The magnetization curve of a spin-½ Heisenberg strip with three sites, one triangle and one pentagon per cell

Each cell n ∈ ℤ has spins aₙ, bₙ and cₙ of length ½ (ħ = 1), and

H = H₀ − h Sᶻ_total, with H₀ = Σₙ [aₙ·bₙ + bₙ·cₙ + aₙ·cₙ + 1.5 bₙ·bₙ₊₁ + cₙ·aₙ₊₂].

Bound M, the ground state's Sᶻ per cell, for h ≥ 0.

Bounds on energies, M and h are rounded outwards (lower ones down, upper ones up). Widths come from the printed bounds.

Let e(h) be the ground-state energy per cell. At h = 2.8, the translates of

K = a₂·b₂ + 0.6 b₁·c₁ + 0.4 b₂·c₂ + a₂·c₂ + 1.5 b₁·b₂ + c₁·a₃ − 2.1 aᶻ₂ − 0.7 aᶻ₃ − 1.1 bᶻ₁ − 1.7 bᶻ₂ − 2.1 cᶻ₁ − 0.7 cᶻ₂

add up to H. The lowest sectors of K begin at −3.450 for total Sᶻ = 0 (20 states), −3.520 for 1 (15), −3.526 for 2 (6) and −2.825 for 3 (1). So e(2.8) ≥ −3.526.

Below, L ≤ e comes in the same way from clusters of up to ten spins, with the best added operator that cancels between translates. These are separate certificates, which are not printed, and L(2.8) = −3.206 improves on the bound from K. A matrix-product state with ⟨H₀⟩ ≤ ε and magnetization m (both rounded safely) gives e ≤ U = ε − hm, rounded up. Reversing all spins shows that M ≥ 0 for h > 0. A ground state at h is a trial state at h′, so (h′ − h)M ≤ U(h) − L(h′), and the best h′ on each side gives the last column. A cluster certificate proves M = 1.5 for h > 4.138.

h | ε | m | U | L | proved M
0 | −1.6047 | 0 | −1.6047 | −1.771 | within ±0.31
0.4 | −1.5828 | 0.1082 | −1.626 | −1.794 | 0 to 0.44
0.8 | −1.4945 | 0.2534 | −1.6972 | −1.858 | 0 to 0.59
1.2 | −1.3363 | 0.4111 | −1.8296 | −1.976 | 0.04 to 0.72
1.6 | −0.9569 | 0.6745 | −2.0361 | −2.166 | 0.22 to 0.91
2 | −0.7525 | 0.7866 | −2.3257 | −2.4 | 0.43 to 1.11
2.4 | −0.1231 | 1.0828 | −2.7218 | −2.771 | 0.80 to 1.19
2.8 | 0.0035 | 1.1314 | −3.1644 | −3.206 | 0.98 to 1.25
3.2 | 0.1681 | 1.1862 | −3.6277 | −3.669 | 1.07 to 1.30
3.6 | 0.4031 | 1.2551 | −4.1152 | −4.161 | 1.13 to 1.37
4 | 0.8346 | 1.3679 | −4.637 | −4.66 | 1.21 to 1.47
4.4 | 1.375 | 1.5 | −5.225 | −5.225 | 1.5

The trial magnetization rises at every step of this grid until it saturates.

At h = 2, the rows 1.2 and 2.8 give (−1.976 + 2.3257)/0.8 ≤ M ≤ (−2.3257 + 3.206)/0.8. That interval depends on the cluster (a run of sites in the order a₁, b₁, c₁, a₂, …) as follows. The row b₁…a₃ beats the −3.526 of K on the same cluster, because K has only simple weights and no other added operator.

best of up to three clusters of each length, by the sum of both L | L(1.2) | L(2.8) | M(2) | width, as a part of saturation | time
b₁…a₃ | −2.62501 | −3.494 | 0 to 1.47 | 98% | 0.09 s
b₁…b₃ | −2.328 | −3.278 | 0 to 1.20 | 80% | 0.1 s
a₁…b₃ | −2.096 | −3.275 | 0.28 to 1.19 | 61% | 0.3 s
a₁…c₃ | −1.982 | −3.271 | 0.42 to 1.19 | 51% | 1 s
first table (up to 10 spins) | −1.976 | −3.206 | 0.43 to 1.11 | 45% | 9 s

The rounded table can't prove an exactly flat plateau, but it limits how wide one can be. A state of magnetization M has ⟨H₀⟩ ≥ L + hM for every row of the first table. To be a ground state it must lie at or below every trial energy, which is possible only between the fields listed here for chosen values of M.

M | ⟨H₀⟩ ≥ | lowest h | highest h
0 | −1.771 | 0 | (−1.3363 + 1.771)/0.4111 ≤ 1.06
1/2 | −1.366 | (−1.366 + 1.5828)/(0.5 − 0.1082) ≥ 0.55 | (−0.1231 + 1.366)/(1.0828 − 0.5) ≤ 2.14
1 | −0.371 | (−0.371 + 0.9569)/(1 − 0.6745) ≥ 1.80 | (0.0035 + 0.371)/(1.1314 − 1) ≤ 2.86